Error bounds on the spatial extent of tropone

Tropone, C₇H₆O, is the planar ring C(O)–CH–CH–CH–CH–CH–CH, numbered 1 to 7 in that order, with O8 on C1. The ring atoms lie on a circle in the yz plane, with z pointing from its centre to C1 and numbers increasing from +z towards +y, and outside bonds are radial. Its bonds, and their symmetric copies, are C1–C2 = 1.47, C2–C3 = 1.37, C3–C4 = 1.43, C4–C5 = 1.37, C1–O8 = 1.24 and C–H = 1.09 Å. Ĥ is the Coulomb Hamiltonian of 8 π electrons (48 more are frozen) in 8 orbitals: π₁² π₂² π₃² π₄² of Hartree–Fock (RHF) in cc-pVDZ, and the 4 virtual π combinations closest to the STO-3G space. Its rounded integrals define a finite-basis problem, not the continuum one. Energies are in mEh, with totals counted from E(RHF) = −343.411 Eh. The Fock levels are π₁ −544 (31% on C1), π₂ −470 (24% each on C4 and C5), π₃ −402 (27% each on C3 and C6), π₄ −313, π₅ 132 (23% each on C2 and C7), π₆ 164 (27% on C1), π₇ 397 (26% each on C4 and C5) and π₈ 412 (34% on C1). Percentages are uncertified weights of orbitals on atoms and, below, of vectors in excitations i → a of the RHF determinant (only the largest are listed).

ψ is the lowest of 900 ¹A₁ states (in C₂v), and A is the spatial extent, Σr² over the 8 active electrons, about the centre of nuclear charge (in a₀²). Operators are projected on these states. Atomic orbitals are the valence STO-3G functions, projected on the active orbitals and Löwdin-orthogonalized. Enclose ⟨A⟩ in ψ from the means E, a and standard deviations σ, Δ of Ĥ, A in trial states φ: configuration interaction truncated by excitation rank. A sharp floor under the second level may be used. Bounds are rounded outwards. Widths are taken from the printed bounds; other table entries, intermediate steps and diagnostics use unrounded values.

As an exception, ratios quoted in the text come from the printed numbers. Bounds on sin θ are rounded up, and the worst-case cos θ down.

The one-electron matrix of A has the rounded eigenvalues 8.88, 10.64, 10.79, 13.82, 14.15, 16.41, 17.23, 24.45. Filling the unrounded ones from either end with 4 pairs gives A₋ = 88.2 ≤ A ≤ A₊ = 144.5. Shell by shell, RHF gives 2×15.302 (π₁) + 2×17.479 (π₂) + 2×13.437 (π₃) + 2×16.489 (π₄) ≈ 125.4. The determinant's Δ² = 2×4.07² (π₁ → π₆) + 2×3.23² (π₂ → π₆) + 2×2.53² (π₁ → π₈) + 2×2.35² (π₄ → π₈) + 2×2.23² (π₂ → π₈) + 2×1.82² (π₃ → π₅) + … ≈ 9.77², and its σ² = 276² is 6.4% π₁ π₂ → π₆ π₈, 6.4% π₃ π₄ → π₅ π₆ and 6.1% π₂ π₄ → π₅ π₇. The second ¹A₁ level (36% π₄ → π₆), rounded down, is β = 149. A verified Cholesky factorization of Ĥ − β plus a rank-one term proves that only ψ lies below it (this step needs the whole matrix, and is not timed below).

Write ψ = φ cos θ + χ sin θ, with χ ⊥ φ. Any admixture of levels above β adds to the spread of φ's energy, so (Temple, Eckart) tan θ ≤ σ/(β − E), which for CISD is 109.9/(149 + 91.3): at worst, sin θ = 0.416 and cos θ = 0.9093. If B ⪰ 0 has mean b in φ, Cauchy–Schwarz gives ⟨B⟩ ≥ ⟨ψ|B|φ⟩²/b ≥ (b cos θ − Δ sin θ)²/b for a positive bracket (Weinhold). Here a = 124.35 and Δ = 8.707. For B = A − 88.2 the bracket is 36.15×0.9093 − 8.707×0.416 = 29.25, so ⟨A⟩ ≥ 88.2 + 29.25²/36.15 ≈ 111.8. For B = 144.5 − A the bracket is 20.15×0.9093 − 8.707×0.416 = 14.70, so ⟨A⟩ ≤ 144.5 − 14.70²/20.15 ≈ 133.8.

The same steps for each trial state, with the milliseconds taken to find it, give:
φ | dimension | ms | E | σ | a | Δ | sin θ ≤ | lower | upper
RHF | 1 | <0.1 | 0.0 | 276 | 125.42 | 9.77 | 0.881 | 90.4 | A₊
CISD | 81 | 0.8 | −91.3 | 110 | 124.35 | 8.71 | 0.416 | 111.8 | 133.8
CISDT | 289 | 7 | −92.7 | 106 | 124.24 | 8.70 | 0.401 | 112.4 | 133.3
CISDTQ | 611 | 45 | −100.2 | 26.1 | 124.04 | 8.53 | 0.104 | 121.9 | 126.0
CISDTQ5 | 819 | 80 | −100.3 | 22.6 | 124.03 | 8.52 | 0.0904 | 122.2 | 125.8
CISDTQ56 | 891 | 76 | −100.5 | 2.97 | 124.02 | 8.52 | 0.0119 | 123.81 | 124.23

The RHF value, 125.415, is first excluded by CISDTQ56, and that proves that correlation in this space lowers ⟨A⟩ by 1.18 to 1.61 a₀². The width at CISDTQ56 is 30% of 1.40, the distance from RHF's 125.42 to the uncertified true 124.02.

Diagonalization (uncertified) gives E₀ = −100.50 and ⟨A⟩ = 124.020, and locates the slack. For some of the trial states, the table compares the bound on sin θ that an exact E₀ would allow with the true value, and then shows what the error χ is made of and how much it changes ⟨A⟩:
φ | E − E₀ | Eckart's √((E − E₀)/(β − E₀)) | true sin θ | χ | unsigned cosine of χ and (A − a)φ | linear term, sin 2θ ⟨χ, Aφ⟩ | ⟨A⟩ − a
CISD | 9.2 | 0.20 | 0.095 | 63% quadruples | 0.17 | −0.28 | −0.33
CISDT | 7.8 | 0.18 | 0.083 | 82% quadruples | 0.12 | −0.17 | −0.22
CISDTQ | 0.31 | 0.036 | 0.013 | 57% 6-fold excitations | 0.079 | −0.017 | −0.019
CISDTQ5 | 0.22 | 0.030 | 0.0099 | 93% 6-fold excitations | 0.049 | −0.0083 | −0.0094
CISDTQ56 | 0.0028 | 0.0034 | 0.00095 | 52% 8-fold excitations | 0.013 | −0.00021 | −0.00022

At CISDT, the bound on sin θ is 4.8 times the truth: it allows for an error only 250 above E₀, while the root-mean-square excitation is 1280. For CISDT, (A − a)φ is 85% singles and χ mainly quadruples, and taking the two as parallel overstates the linear term 8.3-fold.

With CISDTQ56's sin θ ≤ 0.0119, other observables are bounded too:
observable | range | RHF | a | Δ | lower | upper
quadrupole moment Θ_xx, ½Σq(3x² − r²) over all charges q, about the centre of nuclear charge (in ea₀²) | [−17.5, 13.6] | −3.12 | −3.49 | 4.81 | −3.61 | −3.37
π population of C7, the number of electrons in its atomic orbital, averaged over its C₂v images | [0, 2] | 0.982 | 0.983 | 0.407 | 0.973 | 0.994